First stop band for sound in a laminate of four layers

Longitudinal waves cross an infinite laminate of period 1, obeying −(p u′)′ = λ w u with λ = (2πν)². Its layers have thicknesses d = 0.1, 0.2, 0.4 and 0.3, moduli p = 2, 4, 10 and 5, and densities w = 3, 1, 3 and 12. Bound the frequencies ν₁ and ν₂ at the edges of the first gap.

Bounds are rounded outwards (lower ones down, upper ones up). Percentages come from the printed numbers, and those after “at least” are rounded down.

The edges are the two lowest antiperiodic eigenvalues λⱼ = 1/xⱼ, and by Hadamard's theorem the period's transfer matrix has (2 + tr T)/4 = Π(1 − λxⱼ). A layer with r = d/p, m = wd and φ² = λrm multiplies (u, pu′) by [[cos φ, r sin φ/φ], [−λm sin φ/φ, cos φ]]. The running product T is a power series with exact rational coefficients, shown here cut short and rounded:

through layer | r | m | T₁₁ | T₁₂ | T₂₁ | T₂₂
1 | 0.05 | 0.3 | 1 − 0.0075λ + 9.3750×10⁻⁶λ² | 0.05 − 0.000125λ | −0.3λ + 0.00075λ² | 1 − 0.0075λ + 9.3750×10⁻⁶λ²
2 | 0.05 | 0.2 | 1 − 0.0275λ + 0.00011354λ² | 0.1 − 0.00083333λ | −0.5λ + 0.0040833λ² | 1 − 0.0225λ + 9.2708×10⁻⁵λ²
3 | 0.04 | 1.2 | 1 − 0.0715λ + 0.0011929λ² | 0.14 − 0.0044533λ | −1.7λ + 0.058683λ² | 1 − 0.1665λ + 0.0026887λ²
4 | 0.06 | 3.6 | 1 − 0.2815λ + 0.018052λ² | 0.2 − 0.031723λ | −5.3λ + 0.62928λ² | 1 − 0.7785λ + 0.056791λ²

The full, unrounded product has
(2 + tr T)/4 ≈ 1 − 0.265 λ + 0.018710646 λ² − 0.00051636304 λ³ + 7.5927016×10⁻⁶ λ⁴ − 6.9370521×10⁻⁸ λ⁵ + …

The xⱼ are the Green's operator's eigenvalues, all positive, and Newton's identities give its traces sₙ = Σ xⱼⁿ:
s₁ = Σr Σm/4 = 0.2×5.3/4 = 0.265
s₂ ≈ 0.265 s₁ − 0.018710646 × 2 ≈ 0.032803708
s₃ ≈ 0.265 s₂ − 0.018710646 s₁ + 0.00051636304 × 3 ≈ 0.0052837506
s₄ ≈ 0.265 s₃ − 0.018710646 s₂ + 0.00051636304 s₁ − 7.5927016×10⁻⁶ × 4 ≈ 0.00089288074
s₅ ≈ 0.265 s₄ − 0.018710646 s₃ + 0.00051636304 s₂ − 7.5927016×10⁻⁶ s₁ + 6.9370521×10⁻⁸ × 5 ≈ 0.00015302442

Since x₁ ≤ s₁, ν₁ ≥ 0.309 (Lyapunov, Krein). The ratio sₙ/sₙ₋₁ bounds x₁ from below, being a weighted mean of the xⱼ. Likewise the roots of (s₃ − xs₂)(s₅ − xs₄) = (s₄ − xs₃)² are Ritz values, and bound x₁ and x₂ from below. From these s₂ to s₅, x² − 0.2201589x + 0.008242478 ≈ 0, so x₁ ≥ 0.17232 and x₂ ≥ 0.0478. Each leaves less of s₅ for the other: x₁⁵ + x₂⁵ ≤ s₅, with x₂ ≤ x₁, gives x₁ ≤ 0.17251 and x₂ ≤ 0.0642. The exact traces confirm all four. Without rounding, in terms of ν = 1/(2π√x), and ending at other traces, against a true gap of about 0.3058 (uncertified, from the roots of 2 + tr T):

last trace | ν₁ | ν₂ | share of the gap proved
1 | ≥ 0.309 | ≥ 0.437 | none
2 | [0.373, 0.453] | ≥ 0.444 | none
3 | [0.381, 0.397] | ≥ 0.494 | 31.7%
4 | [0.3828, 0.3856] | [0.549, 1.010] | 53.4%
5 | [0.38319, 0.38340] | [0.630, 0.728] | 80.6%
6 | [0.383233, 0.383246] | [0.673, 0.696] | 94.8%
7 | [0.3832364, 0.3832371] | [0.6859, 0.6902] | 99.0%
8 | [0.3832365, 0.3832367] | [0.68842, 0.68925] | 99.8%
9 | [0.3832366, 0.3832367] | [0.68891, 0.68908] | 99.96%

Nine traces take 21 ms and forbid 0.3832367 < ν < 0.68891, a band 57% as wide as its central frequency. By their upper bounds, the two edges supply at least 65% and 20% of s₁, and 97% and 2.8% of s₃. The travel time is Σ√(rm) ≈ 0.122 + 0.100 + 0.219 + 0.465, so Bragg's condition gives ν ≈ 0.552, inside the gap.